Second-order bounds on the occupation of π₄ in 1,3,5-triazine

1,3,5-Triazine, C₃H₃N₃, is the planar ring N–CH–N–CH–N–CH, numbered 1 to 6 in that order. The ring atoms lie on a circle in the yz plane, with z pointing from its centre to N1 and numbers increasing from +z towards +y, and outside bonds are radial. Its bonds, and their symmetric copies, are N1–C2 = 1.33 and C–H = 1.09 Å. Ĥ is the Coulomb Hamiltonian of 6 π electrons (36 more are frozen) in 6 orbitals: π₁² π₂² π₃² of Hartree–Fock (RHF) in cc-pVDZ, and the 3 virtual π combinations closest to the STO-3G space. Its rounded integrals define a finite-basis problem, not the continuum one. Energies are in Eh, with totals counted from E(RHF) = −278.705 Eh. The Fock levels are π₁ −0.603, π₂ −0.428, π₃ −0.428, π₄ 0.182, π₅ 0.182 and π₆ 0.414. Percentages are uncertified weights of vectors in excitations i → a of the RHF determinant (only the largest are listed).

ψ is the lowest of 95 ¹A₁ states (in C₂v), and A is the occupation of π₄, the number of electrons in that orbital. Operators are projected on these states. Enclose ⟨A⟩ in ψ with a width quadratic in the error of the trial states φ: configuration interaction truncated by excitation rank. A sharp floor under the second level may be used. Bounds are rounded outwards. Widths are taken from the printed bounds; other table entries, intermediate steps and diagnostics use unrounded values.

As exceptions, shares of the width and ratios quoted in the text come from the printed numbers. The bound s on the sine of φ's angle to ψ is rounded up.

The one-electron matrix of A has the rounded eigenvalues 0 (×5), 1. Filling the unrounded ones from either end with 3 pairs gives A₋ = 0 ≤ A ≤ A₊ = 2. The second ¹A₁ level (26% π₁ → π₅), rounded down, is β = 0.316. A verified Cholesky factorization of Ĥ − β plus a rank-one term proves that only ψ lies below it (this step needs the whole matrix, and is not timed below). Let E and a be the means in φ, r = (Ĥ − E)φ, σ = ‖r‖ and f = (A − a)φ. By Temple and Eckart, the sine of φ's angle to ψ is at most s = σ/√(σ² + (β − E)²).

For x ⊥ φ, subtracting [Ĥ, |x⟩⟨φ| − |φ⟩⟨x|] from A leaves ⟨A⟩ unchanged since ψ is an eigenstate (the hypervirial theorem). In φ, the mean becomes a′ = a − 2⟨r, x⟩ and the spread ρ = ‖f − Kx‖, where K is Ĥ − E projected off φ. Splitting ψ along and across φ then puts ⟨A⟩ between a′ ∓ 2sρ + s²(A∓ − a′ ∓ 2σ‖x‖), and solving Kx ≈ f removes the term linear in s.

CISDTQ has E = −0.0746 and σ = 0.01145, so s = 0.01145/√(0.01145² + 0.3906²) ≈ 0.0294. It has a = 0.08438, ‖f‖ = 0.3466 and ⟨r, f⟩ = 0. On f, K has mean 0.73030 and root mean square 0.77175, so the best multiple is x = (0.73030/0.77175²) f = 1.23 f, with ρ = 0.3466×√(1 − (0.73030/0.77175)²) ≈ 0.112. With x minimizing ρ among m vectors f, Kf, …:
m | ms | ρ | ‖x‖ | a′ | 2sρ | lower | upper
0 | – | 0.347 | 0 | 0.08438 | 0.0203 | 0.063 | 0.107
1 | 0.7 | 0.112 | 0.425 | 0.08438 | 0.00657 | 0.077 | 0.093
2 | 3 | 0.0519 | 0.506 | 0.08475 | 0.00304 | 0.0816 | 0.0895
4 | 5 | 0.0138 | 0.545 | 0.08459 | 0.000809 | 0.0836 | 0.0871
8 | 7 | 0.000434 | 0.553 | 0.08458 | 2.54×10⁻⁵ | 0.0844 | 0.0863
16 | 9 | 2.73×10⁻⁷ | 0.553 | 0.08458 | 1.60×10⁻⁸ | 0.0844 | 0.0863

At m = 8 the bounds are 0.08458 − 2.54×10⁻⁵ − 0.000859×(0.085 + 0.013) and 0.08458 + 2.54×10⁻⁵ + 0.000859×(1.915 + 0.013). The two terms in ρ are then 2.7% of the width, against 92% at m = 0. The last x is 48% π₂² → π₄², 22% π₂ π₃ → π₄ π₅ and 7.9% π₂ → π₄, and its largest contributions to a′ − a are 0.00015 (π₁² π₂² π₃² → π₄² π₅² π₆²), 2.2×10⁻⁵ (π₁² π₂² π₃ → π₄² π₅ π₆²) and 2.0×10⁻⁵ (π₁² π₂ π₃² → π₄ π₅² π₆²).

Diagonalization gives 0.0846, from which these errors are counted. Each row uses the first m within 15% of its best width, and the last column divides its width by 0.0846, the distance from RHF's 0 to the uncertified true 0.0846 (A₋ or A₊ marks a bound no better than that):
φ | dimension | σ | s | error of a | of the last a′ | width at m = 0 | m used | lower | upper | relative width
RHF | 1 | 0.245 | 0.613 | −0.085 | −0.085 | 0.76 | 0 | A₋ | 0.76 | 9.0
CISD | 31 | 0.0859 | 0.218 | −0.017 | −0.0055 | 0.30 | 4 | 0.06 | 0.19 | 1.5
CISDT | 64 | 0.0755 | 0.192 | −0.011 | −0.0037 | 0.27 | 4 | 0.069 | 0.160 | 1.1
CISDTQ | 89 | 0.0115 | 0.0294 | −0.00023 | −3.7×10⁻⁵ | 0.044 | 8 | 0.0844 | 0.0863 | 0.022
CISDTQ5 | 94 | 0.0103 | 0.0264 | −0.00018 | −3.0×10⁻⁵ | 0.039 | 8 | 0.0844 | 0.0860 | 0.019

For RHF the commutator gains less than 15%. From CISD to CISDTQ5, s falls 8.3-fold, the plain width 7.7-fold and the corrected one 81-fold. The largest changes of occupation from RHF are π₁ −0.038, π₂ −0.084, π₃ −0.084, π₄ +0.085 and π₅ +0.085 (uncertified).